Boundary terms in a cluster bound for the Hubbard model on the strained honeycomb lattice at n = 3/4

Spin-½ electrons move on an infinite two-dimensional lattice with sites A and B in each cell. Each cell's bonds, with the far end's cell offset in brackets, are of two types:
  α (zigzag chains): B–A(1,0), B–A(0,1), with t = 1
  β (between chains): A–B, with t = 1.5
Each site has three bonds.

  H = −Σ_bonds t T_ij + Σ_sites U d_i,

with T_ij = Σ_σ (c†_iσ c_jσ + h.c.), n_i = n_i↑ + n_i↓ and d_i = n_i↑ n_i↓. Here U = 3. There are n = 3/4 electrons per site, or 3/2 per cell, and e is the ground-state energy per site.

Take the cluster A00 B00 A01 B01 A10 B10, with sites numbered 1 to 6 in that order. Sites are named by position, so B10 is site B of cell (1,0). Which equalities between the means of equivalent operators raise its lower bound on e most, once the weights of H's own terms are optimized?

Bounds are rounded outwards (lower ones down, upper ones up). Gaps and percentages come from the printed numbers.

Averaging a ground state over the lattice's symmetries keeps its energy and gives equivalent terms equal means. All sites are equivalent. So if a cluster operator h has the same total coefficient, for each type of term, as one cell of H − μ Σ n_i, then 2e − 1.5μ = ⟨h⟩, which is at least the lowest level λ of h over all sectors of particle number and Sᶻ. Each bound has its own best μ, and a cluster's means refer to a mixture of the lowest states of h with the right density. The cluster has the bonds α 23 25, β 12 34 56. Equal weights give
  h = −(T_23 + T_25) − 0.5(T_12 + T_34 + T_56) + (d_1 + d_2 + d_3 + d_4 + d_5 + d_6) − μ[(1/3)(n_1 + n_2 + n_3 + n_4 + n_5 + n_6)],
and e ≥ −1.7492 at μ ≈ −0.01. The largest sector has 400 states. Some of the means that should agree are (uncertified)
  d_1 0.012, d_2 0.171, d_3 0.144, d_4 0.048;
  T_12 0.737, T_34 1.259;
  n_1 0.477, n_2 0.889, n_3 0.862, n_4 0.705.
The optimized weights, at μ = −0.1, round to
  h = −2(T_23 + T_25)/2 − 0.93 T_12 − 0.57(T_34 + T_56)/2 + 0.56 d_1 + 3.1 d_2 + 1.99(d_3 + d_5)/2 + 0.35(d_4 + d_6)/2 − 0.09 n_1 + 0.01 n_2 + 0.06(n_3 + n_5)/2 + 0.22(n_4 + n_6)/2.
With 0, 1, 2, … electrons the lowest levels are about 0.00, −1.71, −2.89, −3.03, −3.082, −3.083, −3.00, −2.57, −2.04, −1.33, −0.32, 2.38, 6.40. The proved minimum gives e ≥ [−3.0830 − 0.1 × 1.5]/2 = −1.6165. A separate certificate, not shown, has less rounded coefficients, and its own minimum over all particle numbers gives −1.6162.

Upper bounds come from trial states. Uncorrelated sites, filled at random so as to minimize just the on-site terms, have energy 0. A Hartree–Fock state with no appreciable local spins and about equal densities on all sites gives e ≤ −1.2547. Separate strips holding 11/12 of the bonds, in matrix-product states of bond dimension 120, give e ≤ −1.2462. A gap is the distance from a lower bound to −1.2547, relative to the energy 1.2547 gained over the uncorrelated sites.

If operators F and G are equivalent in the lattice, a multiple of F − G may be added to h, and the best one forces ⟨F⟩ = ⟨G⟩. Below, operators are averaged over the permutations generated by (3 5)(4 6). We write S_i for the spin at i, X_ij = Σ_σ (c†_iσ c_jσ + h.c.) n_i,−σ, Y_ij = Σ_σ (c†_iσ c_jσ + h.c.)(n_i,−σ − n_j,−σ)², S_ij = ½ c†_i σ c_j + h.c. (σ being the Pauli matrices) and R_kij = c†_k↑ c†_k↓ (c_i↓ c_j↑ + c_j↓ c_i↑) + h.c. For the five types of operator whose means disagree most, among simple ones on up to three orbitals, imposing just the most violated relation gives
  T_35 − T_46, with mean 1.046: e ≥ −1.5856;
  n_4 T_35 − n_3 T_46, with mean 0.810: e ≥ −1.5876;
  Y_35 − Y_46, with mean 0.553: e ≥ −1.5896;
  X_35 − X_46, with mean 0.389: e ≥ −1.5863;
  T_13 − T_24, with mean 0.357: e ≥ −1.5656.
Each step below makes such trials and keeps the best, reoptimizing all coefficients. An arrow is a translation, and ~ another symmetry.
step | F | G | their sites | ⟨F⟩, ⟨G⟩ before | both after | lower bound | its rise as a share of the starting gap
1 | T_13 | T_24 | A00 A01 ~ B00 B01 | 0.564, 0.207 | 0.337 | −1.5656 | 14%
2 | T_35 | T_46 | A01 A10 ~ B01 B10 | 0.527, −1.116 | 0.198 | −1.5290 | 10%
3 | X_14 | X_41 | A00 B01 ~ B01 A00 | 0.066, −0.007 | 0.035 | −1.5274 | 0.4%
4 | X_12 | X_34 | A00 B00 → A01 B01 | 0.372, 0.325 | 0.360 | −1.5258 | 0.4%
5 | S_3·S_24 | S_2·S_13 | A01 B00 B01 ~ B00 A00 A01 | −0.222, −0.261 | −0.251 | −1.5218 | 1.1%
6 | S_2·S_14 | S_3·S_14 | B00 A00 B01 ~ A01 A00 B01 | −0.116, −0.164 | −0.125 | −1.5200 | 0.5%
7 | S_4·S_36 | S_3·S_45 | B01 A01 B10 ~ A01 B01 A10 | −0.004, −0.049 | −0.048 | −1.5195 | 0.1%
8 | S_4·S_6 | S_3·S_5 | B01 B10 ~ A01 A10 | 0.035, 0.001 | 0.006 | −1.5190 | 0.1%
9 | S_3·S_46 | S_4·S_35 | A01 B01 B10 ~ B01 A01 A10 | 0.026, −0.007 | 0.018 | −1.5187 | 0.1%
10 | X_13 | X_42 | A00 A01 ~ B01 B00 | 0.174, 0.148 | 0.157 | −1.5182 | 0.1%
11 | X_31 | X_24 | A01 A00 ~ B00 B01 | 0.153, 0.131 | 0.131 | −1.5176 | 0.2%
12 | X_36 | X_45 | A01 B10 ~ B01 A10 | 0.038, 0.010 | 0.035 | −1.5173 | 0.1%
13 | n_4 T_35 | n_3 T_46 | B01 A01 A10 ~ A01 B01 B10 | 0.247, 0.206 | 0.228 | −1.5170 | 0.1%
14 | R_124 | R_413 | A00 B00 B01 ~ B01 A00 A01 | −0.023, −0.050 | −0.022 | −1.5168 | 0.1%
15 | n_4 T_12 | n_1 T_34 | B01 A00 B00 ~ A00 A01 B01 | 0.814, 0.788 | 0.815 | −1.5166 | 0.1%

At step 5 the largest mismatch, 0.055 between n_3 T_45 and n_4 T_36, would have gained 0.0005, against 0.0040 for the one kept.

Optimizing the weights of H's terms imposes 7 relations and gives −1.6162. Whole families, with P_ij = c†_i↑ c†_i↓ c_j↓ c_j↑ + h.c., add to that:
family | more relations | lower bound | share of that gap closed
+ T_ij | 2 | −1.5290 | 24%
+ n_k T_ij | 9 | −1.5296 | 24%
+ S_k·S_ij | 9 | −1.5452 | 20%
+ X_ij | 9 | −1.5471 | 19%
+ R_kij | 9 | −1.5515 | 18%
+ Y_ij | 3 | −1.5663 | 14%
+ d_k T_ij | 9 | −1.5670 | 14%
+ n_k S_i·S_j | 9 | −1.5772 | 11%
+ d_k S_i·S_j | 9 | −1.5941 | 6.1%
+ n_i d_j | 9 | −1.6062 | 2.8%
+ n_i n_j | 3 | −1.6082 | 2.2%
+ n_k n_i n_j | 3 | −1.6099 | 1.7%
+ d_i d_j | 3 | −1.6111 | 1.4%
+ S_i·S_j | 3 | −1.6115 | 1.3%
+ P_ij | 3 | −1.6119 | 1.2%
+ the families on up to two orbitals together | 35 | −1.5189 | 27%
+ the families on up to three orbitals together | 92 | −1.5130 | 29%
The first eight families' largest mismatches at the optimized weights are T_35 0.218 against T_46 −0.828; n_4 T_35 0.287 against n_3 T_46 −0.523; S_4·S_36 0.233 against S_3·S_45 −0.055; X_35 0.090 against X_46 −0.299; R_345 0.058 against R_436 −0.242; Y_35 0.106 against Y_46 −0.447; d_4 T_35 0.059 against d_3 T_46 −0.048; n_4 S_3·S_6 0.010 against n_3 S_4·S_5 −0.039.
The last row took 9 s from a warm start, and the 15 chosen relations reach 97% of its gain over their starting point.

The gap 0.2583 of the best bound splits among the terms of H by the difference of their uncertified means:
term | coefficient per site | mean in the bound | in the best trial state | part of the gap
d_i | 3 | 0.0852 | 0.1406 | 0.166
T_ij on α bonds | −1 | 0.9396 | 0.7461 | 0.194
T_ij on β bonds | −0.75 | 1.1053 | 1.2407 | −0.102

Result: −1.5130 ≤ e ≤ −1.2547, a gap of 21%. The lower bound comes from adding the families on up to three orbitals together, by a separate certificate that is not shown.